Sums of squares for the gap of a 6-state chain with a matrix-product ground state

On an infinite chain with the states |0⟩, |1⟩, |2⟩, |3⟩, |4⟩, |5⟩, Ω has amplitudes ⋯A(s₁)A(s₂)⋯, where
A(0) = [[0,1,0], [0,0,0], [0,0,0]]
A(1) = [[0,0,0], [0,0,0], [1,0,0]]
A(2) = [[1,0,0], [0,1,0], [0,0,1]]
A(3) = [[0,0,0], [1,0,0], [0,0,0]]
A(4) = [[0,0,0], [1,0,0], [0,1,0]]
A(5) = [[0,0,1], [0,0,0], [0,0,0]]
In H = Σhᵢ, each h projects 2 adjacent sites on the kernel of their density matrix in Ω. Bound the bulk gap Δ.

All bounds are rounded outwards (lower ones down, upper ones up). The percentage width comes from the printed bounds, as does the percentage after “at least”, which is rounded down.

The entries of A(s₁)A(s₂) give the 2-site states that occur in Ω:
(1,1): |03⟩ + |04⟩ + |22⟩ + |51⟩
(1,2): |02⟩ + |20⟩ + |54⟩
(1,3): |25⟩ + |52⟩
(2,1): |23⟩ + |24⟩ + |32⟩ + |42⟩
(2,2): |22⟩ + |30⟩ + |40⟩
(2,3): |35⟩ + |45⟩
(3,1): |12⟩ + |21⟩ + |43⟩ + |44⟩
(3,2): |10⟩ + |24⟩ + |42⟩
(3,3): |15⟩ + |22⟩
They span 9 of 36 dimensions. Products of length 2 span all 3×3 matrices and 3 sites have exactly 9 zero-energy states. So on any longer stretch those differ only by their end indices, and Ω is the infinite chain's only one. The range of h, split into the parts P that it does not mix, is the orthogonal complement, spanned by these orthogonal vectors (squared norms in brackets):
P₁: φ₁ = |00⟩ (1); φ₂ = |01⟩ (1); φ₃ = |05⟩ (1); φ₄ = |11⟩ (1); φ₅ = |13⟩ (1); φ₆ = |14⟩ (1); φ₇ = |31⟩ (1); φ₈ = |33⟩ (1); φ₉ = |34⟩ (1); φ₁₀ = |41⟩ (1); φ₁₁ = |50⟩ (1); φ₁₂ = |53⟩ (1); φ₁₃ = |55⟩ (1)
P₂: φ₁₄ = |02⟩ − |20⟩ (2); φ₁₅ = |02⟩ + |20⟩ − 2|54⟩ (6)
P₃: φ₁₆ = |03⟩ − |04⟩ (2); φ₁₇ = |30⟩ − |40⟩ (2); φ₁₈ = |03⟩ + |04⟩ − 2|51⟩ (6); φ₁₉ = 2|03⟩ + 2|04⟩ + 6|15⟩ − 6|22⟩ + 3|30⟩ + 3|40⟩ + 2|51⟩ (102)
P₄: φ₂₀ = |23⟩ − |32⟩ (2); φ₂₁ = |24⟩ − |42⟩ (2); φ₂₂ = 2|10⟩ + |23⟩ − |24⟩ + |32⟩ − |42⟩ (8)
P₅: φ₂₃ = |12⟩ − |21⟩ (2); φ₂₄ = |43⟩ − |44⟩ (2); φ₂₅ = |12⟩ + |21⟩ − |43⟩ − |44⟩ (4)
P₆: φ₂₆ = |25⟩ − |52⟩ (2)
P₇: φ₂₇ = |35⟩ − |45⟩ (2)

The transfer map E(X) = ΣA(s)XA(s)ᵀ is [[1,1,1], [2,1,0], [1,1,1]] on X₁₁,X₂₂,X₃₃, [[1,0], [1,1]] on X₁₂,X₂₃ (likewise transposed) and 1 on X₁₃ (likewise transposed). From x²(x − 1)⁶(x − 3) = 0 its top eigenvalue is λ = 3, with left eigenvector L = diag(4, 3, 2) and right R = diag(1, 1, 1). The next in modulus is 1, so the correlation length is 0.910.

Upper bound. Superpose, with phases zˣ = e^(ikx), the states in which site x has B in place of A, where B(0) = 2e₁₁, B(1) = 0, B(2) = 2e₂₁ + 3e₃₂, B(3) = 0, B(4) = 2e₃₁, B(5) = 3e₁₂ in matrix units eᵢⱼ. A term of H feels only the copies with B under it, and each φ with N ≠ 0 contributes:
φ | N = ⟨φ|BA + zAB⟩ | tr(N†LNR)/‖φ‖²
φ₁ | 2e₁₂ | 16
φ₃ | 2e₁₃ | 16
φ₁₂ | 3e₁₁ | 36
φ₁₄ | 2e₁₁ − 2e₂₂ | 14
φ₁₅ | −4e₁₁ + 2e₂₂ | 38/3
φ₁₇ | −2e₃₂ | 4
φ₁₉ | −12e₂₁ − 12e₃₂ | 120/17
φ₂₀ | 3e₃₁ | 9
φ₂₁ | e₃₁ | 1
φ₂₂ | −2e₃₁ | 1
φ₂₆ | −3e₁₂ + 2e₂₃ | 24
φ₂₇ | −2e₃₃ | 4
The sum 7381/51, over λ²tr(LR) = 81, is the energy per site: 7381/4131 at k = 0. Copies 0,1,2,3 sites apart overlap by 10/3, 14/9, 2/3, 22/81, and the Fourier sum of all overlaps is the squared norm per site, 26/3. So Δ ≤ 0.207. The single mode Σₓe^(ikx)(Oₓ − ⟨O⟩)Ω with O = |2⟩⟨4| and k = 0 gives 0.500. Optimizing B on 1, 2 sites (45, 270 parameters, 0.2 s) gives Δ ≤ 0.205, 0.190 at k = 0.

Lower bounds. Let εₘ be the least nonzero level of m consecutive terms with open ends. Terms more than 1 apart commute, so their products are ≥ 0, and ‖h‖ ≤ 1. Squaring the block and adding its translates, as Knabe did, then gives Δ ≥ (mεₘ − 1)/(m − 1), which no length below makes positive. More flexibly, a semidefinite program makes Σᵢⱼhᵢhⱼ/(m − |i − j|) − γΣhᵢ/m + Y⊗1 − 1⊗Y ≥ 0 on the block, where Y acts on the excited states of m − 1 terms, within each class of strings that they connect. Over all translates Y cancels and only distant products are missing, so H² ≥ γH and Δ ≥ γ.
m | largest matrix | εₘ ≥ | unknowns in Y | γ | seconds
2 | 33 | 0.2463 | 40 | fails (≈ −0.24) | 0.08
3 | 171 | 0.2571 | 1838 | 0.150 | 5

What mattered at m = 3. Each version of that inequality is limited by a worst block state (uncertified), whose products at distance 0, 1, … add up to about the best γ, in units of its energy. With Y = 0 it has 23, 53, 24% of its energy on successive terms, whereas Y forces equal shares.
version | % of its energy in the leading parts of h | products by distance | γ
Y = 0 | P₁: 42, P₃: 24, P₂: 14, P₆: 11, the rest: 9 | 1.000, −1.128, 0.058 | none
no products beyond distance 1 | P₁: 41, P₃: 27, P₄: 17, P₂: 5, the rest: 10 | 1.000, −1.030 | none
full | P₁: 45, P₃: 17, P₄: 13, P₂: 11, the rest: 14 | 1.000, −0.908, 0.058 | 0.150
The best trial state puts 43, 16, 10, 10, 1, 16, 4% of its energy in P₁, P₂, P₃, P₄, P₅, P₆, P₇.

So 0.150 ≤ Δ ≤ 0.190, a width of 21% of the upper bound. The level ε₃ exceeds Δ by at least 35%. A ring of 5 sites has gap 0.177 (uncertified).